Casimir bounds for a Heisenberg magnet in a field on a tetrahedron

Site i has spin sᵢ and spin vector Sᵢ (ħ = 1). Enclose the lowest eigenvalue E₀ of
  H = S₁·S₂ + S₁·S₃ + S₁·S₄ + S₂·S₃ + S₂·S₄ + S₃·S₄ − (5/2)Σᵢ Sᵢᶻ, with all spins 1

Bounds are rounded outwards (lower ones down, upper ones up).

Giving each term its own lowest eigenvalue, E₀ ≥ −22. Larger blocks can do better, and the addition of angular momenta solves some of them.

If the spins of two groups of sites add up to p ≥ q, the scalar product of their spin vectors is at least −q(p + 1). Two groups of sites whose spins add up to p and q have, at total spin S, a scalar product of at least [S(S+1) − p(p+1) − q(q+1)]/2. When a block's field μ equals one of its allowed values of S, S(S+1)/2 − μS is least there. Allowing single bonds to take shares of the field, write H as the sum of the left sides in
  S₁·S₂ − (S₁ + S₂)ᶻ ≥ (2 − 2·2)/2 − 1 = −2
  (1/2)S₁·S₃ ≥ −(1/2)·1·2 = −1
  (1/2)[S₁·S₃ − (S₁ + S₃)ᶻ] ≥ (1/2)[(2 − 2·2)/2 − 1] = −1
  S₁·S₄ − (S₁ + S₄)ᶻ ≥ −2
  S₂·S₃ − (S₂ + S₃)ᶻ ≥ −2
  (1/2)S₂·S₄ ≥ −1
  (1/2)[S₂·S₄ − (S₂ + S₄)ᶻ] ≥ −1
  S₃·S₄ − (S₃ + S₄)ᶻ ≥ −2
The shared terms add up: −1 − 1/2 − 1 = −5/2 for S₁ᶻ, S₄ᶻ; −1 − 1 − 1/2 = −5/2 for S₂ᶻ; 1/2 + 1/2 = 1 for S₁·S₃, S₂·S₄; −1/2 − 1 − 1 = −5/2 for S₃ᶻ. So E₀ ≥ −12.

Allowing stars (a site with some of its neighbours), write H as the sum of the left sides in
  (5/6)[S₁·S₂ − (S₁ + S₂)ᶻ] ≥ (5/6)[(2 − 2·2)/2 − 1] = −5/3
  (5/6)[S₁·S₃ − (S₁ + S₃)ᶻ] ≥ −5/3
  (5/6)[S₁·S₄ − (S₁ + S₄)ᶻ] ≥ −5/3
  (5/6)[S₂·S₃ − (S₂ + S₃)ᶻ] ≥ −5/3
  (5/6)[S₂·S₄ − (S₂ + S₄)ᶻ] ≥ −5/3
  (5/6)[S₃·S₄ − (S₃ + S₄)ᶻ] ≥ −5/3
  (1/12)S₁·(S₂ + S₃ + S₄) ≥ −(1/12)·1·4 = −1/3
  (1/12)S₂·(S₁ + S₃ + S₄) ≥ −1/3
  (1/12)S₃·(S₁ + S₂ + S₄) ≥ −1/3
  (1/12)S₄·(S₁ + S₂ + S₃) ≥ −1/3
Here 5/6 + 1/12 + 1/12 = 1 for S₁·S₂, S₁·S₃, S₁·S₄, S₂·S₃, S₂·S₄, S₃·S₄; −5/6 − 5/6 − 5/6 = −5/2 for S₁ᶻ, S₂ᶻ, S₃ᶻ, S₄ᶻ. So E₀ ≥ −34/3 ≥ −11.3334.

Over all pairs of a group with total spin S, Σ Sᵢ·Sⱼ = [S(S+1) − Σ sᵢ(sᵢ+1)]/2. Allowing fully connected groups, write H as the sum of the left sides in
  (1/2)[S₁·S₂ + S₁·S₃ + S₁·S₄ + S₂·S₃ + S₂·S₄ + S₃·S₄ − 2(S₁ + S₂ + S₃ + S₄)ᶻ] ≥ (1/2)[(6 − 4·2)/2 − 4] = −5/2
  (1/2)[S₁·S₂ + S₁·S₃ + S₁·S₄ + S₂·S₃ + S₂·S₄ + S₃·S₄ − 3(S₁ + S₂ + S₃ + S₄)ᶻ] ≥ (1/2)[(12 − 4·2)/2 − 9] = −7/2
Here 1/2 + 1/2 = 1 for S₁·S₂, S₁·S₃, S₁·S₄, S₂·S₃, S₂·S₄, S₃·S₄; −(1/2)·2 − (1/2)·3 = −5/2 for S₁ᶻ, S₂ᶻ, S₃ᶻ, S₄ᶻ. So E₀ ≥ −6.

For an upper bound, take the state with
  the singlet S₁·S₄ = −2
  S₂ᶻ = S₃ᶻ = 1
A bond between separate factors of the state gives ⟨Sᵢᶻ⟩⟨Sⱼᶻ⟩. This gives ⟨H⟩ = −2 + 1 − (5/2)·2 = −6. The bounds meet, so E₀ = −6.